Two electrons on a sphere around a magnetic monopole, between two solvable couplings

Two electrons on a sphere that is pierced evenly by three flux quanta have H = ½(π₁² + π₂²) + V, with V = 5/r along the chord r, for unit radius. For a radius of 5 bohr the energy is E/25 hartree. The π are kinetic momenta, every Landau level is kept, and there is no Zeeman term. E is the lowest level with total angular momentum 0, whose states are spatially antisymmetric.

Bounds are rounded outwards (lower ones down, upper ones up), and λ's fraction of the way between the solvable couplings is rounded down. Relative errors come from the printed numbers.

Write the state as f(r) times the free state in the lowest Landau level. On f, H = 3/2 + K + V, and means ⟨…⟩ have the weight r⁷ on [0, 2]. Here Krᵏ = ¼k(k + 8) rᵏ − k(k + 6) rᵏ⁻². With V = λ/r and ε = E − 3/2, f = Σcₖrᵏ needs k(k + 6)cₖ = λcₖ₋₁ + [¼(k − 2)(k + 6) − ε]cₖ₋₂, with c₀ = 1.

To end at degree 1 the series needs ε = 9/4, and then c₁ = (1/7)λ and c₂ = −9/64 + (1/112)λ². The largest zero of c₂, λ² = 63/4, λ ≈ 3.968627, gives the nodeless ground state f ≈ 1 + 0.5669r.

To end at degree 2 the series needs ε = 5, and then c₁ = (1/7)λ, c₂ = −5/16 + (1/112)λ² and c₃ = −(79/3024)λ + (1/3024)λ³. The largest zero of c₃, λ² = 79, λ ≈ 8.888194, gives likewise f ≈ 1 + 1.270r + 0.3929r².

ε(λ) is concave, being a minimum of linear functions, and λ = 5 lies at least 0.20964 of the way from 3.968627 to 8.888194, so ε ≥ 9/4 + 0.20964 × 11/4 ≥ 2.8265. The two exact states, used as trial states, give the tangents 9/4 + 1.031373 × 0.562942 ≤ 2.83061 and 5 − 3.888194 × 0.555476 ≤ 2.84021, whose slopes are their means of 1/r.

At λ = 5 itself, take ε = 2.65, the best from a scan, and stop at degree 2, working with exact coefficients and rounding only for display:
f ≈ 1 + (5/7)r + 0.057589r²
(K + V − 2.65)f ≈ 0.002232r + 0.1353r².
Both are positive, so Barta gives ε ≥ 2.65.
With 3.58 and degree 1:
f ≈ 1 + (5/7)r
(K + V − 3.58)f ≈ −0.008571 − 0.9500r.
Their signs differ everywhere, so the mean energy is lower and ε ≤ 3.58.

⟨Krᵏ⟩ = 0 and ⟨r⟩ = 16/9 give ⟨r²⟩ = 16/5, ⟨r³⟩ = 64/11 and ⟨r⁴⟩ = 32/3. So Barta's unrounded f has ⟨f²⟩ ≈ 6.0549, mean 2.65 + 0.17976280 and variance 0.0005339. The series ends at degree 3 with one change of sign at λ ≈ 4.818, where the second level is therefore at least 33/4, and it rises with λ, so Temple subtracts 0.0005339/(33/4 − 2.82976280).

Against the estimate ε ≈ 2.82966663 from 14 powers:
method | ε | relative error
chord | ≥ 2.8265 | 0.11%
series of degree 2 | ≥ 2.65 | 6.3%
Temple | ≥ 2.8296642 | 8.6×10⁻⁵%
better tangent | ≤ 2.83061 | 0.033%
series of degree 1 | ≤ 3.58 | 27%
mean of Barta's f | ≤ 2.829763 | 0.0034%
Hence 4.3296642 ≤ E ≤ 4.329763.